A sum of squares for the Ising model in a tilted field on a pentagon

Each site has a spin ½ with Pauli matrices X, Y, Z, and a string is a product of these. Enclose the lowest eigenvalue E₀ of
  H = 2Z₁Z₂ + 2Z₁Z₅ + 2Z₂Z₃ + 2Z₃Z₄ + 2Z₄Z₅ − 2X₁ − 2X₂ − 2X₃ − 2X₄ − 2X₅ − Z₁ − Z₂ − Z₃ − Z₄ − Z₅

Bounds are rounded outwards (lower ones down, upper ones up). Percentages come from the rounded numbers as printed.

Giving each term its own lowest eigenvalue, E₀ ≥ −25. The aim is to write the energy as a constant plus squares A†A, whose means cannot be negative. H is unchanged by the site permutations (1 2 3 4 5) and (1 2)(3 5). Average the ground state over the group that these generate, and write ≃ between operators that then have equal means. Then H ≃ 10Z₁Z₂ − 10X₁ − 5Z₁. In A†A, two strings with real coefficients leave a cross term only if they commute, and a relative factor i reverses that. Take
  A₁ = 11 + 2Z₁Z₂ + 8Z₁Z₅ − 9X₁ − 3Z₁ + Z₂ − Z₅ + 3iY₁Z₂ − 3iY₁Z₅ − Z₁Z₃ − Z₁Z₄ + 2Z₂Z₅
    A₁†A₁ = 305 + 124Z₁Z₂ + 136Z₁Z₅ − 234X₁ − 78Z₁ + 6Z₂ − 66Z₅ − 22Z₁Z₃ − 22Z₁Z₄ + 56Z₂Z₅ − 4Z₂Z₃ − 4Z₂Z₄ − 16Z₃Z₅ − 16Z₄Z₅ − 36X₁Z₂ + 36X₁Z₅ + 6Z₃ + 6Z₄ − 2Z₁Z₂Z₃ − 2Z₁Z₂Z₄ + 2Z₁Z₃Z₅ + 2Z₁Z₄Z₅ − 6X₁Z₂Z₃ − 6X₁Z₂Z₄ + 6X₁Z₃Z₅ + 6X₁Z₄Z₅ + 2Z₃Z₄ − 4Z₁Z₂Z₃Z₅ − 4Z₁Z₂Z₄Z₅ ≃ 305 + 242Z₁Z₂ − 234X₁ − 126Z₁ − 8Z₁Z₃ − 8Z₁Z₂Z₃Z₄
Let W = A₁†A₁, and compare it with the energy term by term:
operator | coefficient in W | in 24H
Z₁Z₂ | 242 | 240
X₁ | −234 | −240
Z₁ | −126 | −120
Z₁Z₃ | −8 | 0
Z₁Z₂Z₃Z₄ | −8 | 0
1 | 305 | 0
So 24H ≃ W − 305 − 2Z₁Z₂ − 6X₁ + 6Z₁ + 8Z₁Z₃ + 8Z₁Z₂Z₃Z₄. As ⟨W⟩ ≥ 0 and no string's mean exceeds 1 in size, E₀ ≥ (−305 − 2 − 6 − 6 − 8 − 8)/24 = −335/24 ≥ −13.9584.

For an upper bound, start from the state with X₁ = X₂ = X₃ = X₄ = X₅ = 1. With c = cos θ and s = sin θ, U = exp(iθG/2) has U†PU = cP + i·sPG if P anticommutes with G. Apply U in turn for
  G = Z₃Y₄, c₁ = 15/17, s₁ = −8/17
  G = Y₂Z₃, c₂ = 15/17, s₂ = −8/17
  G = Z₄Y₅, c₃ = 15/17, s₃ = −8/17
  G = Y₁Z₅, c₄ = 15/17, s₄ = −8/17
Only products of the fixed strings have nonzero means in the starting state, so ⟨Z₁Z₂⟩ = s₁s₂s₃s₄ = 4096/83521, ⟨Z₁Z₅⟩ = s₄ = −8/17, ⟨Z₂Z₃⟩ = s₂ = −8/17, ⟨Z₃Z₄⟩ = s₁ = −8/17, ⟨Z₄Z₅⟩ = s₃ = −8/17, ⟨X₁⟩ = c₄ = 15/17, ⟨X₂⟩ = c₂ = 15/17, ⟨X₃⟩ = c₁c₂ = 225/289, ⟨X₄⟩ = c₁c₃ = 225/289, ⟨X₅⟩ = c₃c₄ = 225/289, ⟨Z₁⟩ = ⟨Z₂⟩ = ⟨Z₃⟩ = ⟨Z₄⟩ = ⟨Z₅⟩ = 0. This gives ⟨H⟩ = 2·(4096/83521) + 2·(−8/17) + 2·(−8/17) + 2·(−8/17) + 2·(−8/17) − 2·(15/17) − 2·(15/17) − 2·(225/289) − 2·(225/289) − 2·(225/289) ≤ −11.8673.

Hence −13.9584 ≤ E₀ ≤ −11.8673, a gap of 18% of the trial energy's depth below the spectrum's mean (at 0). Numerically (uncertified) E₀ ≈ −12.5920, so the lower bound has 65% of the slack.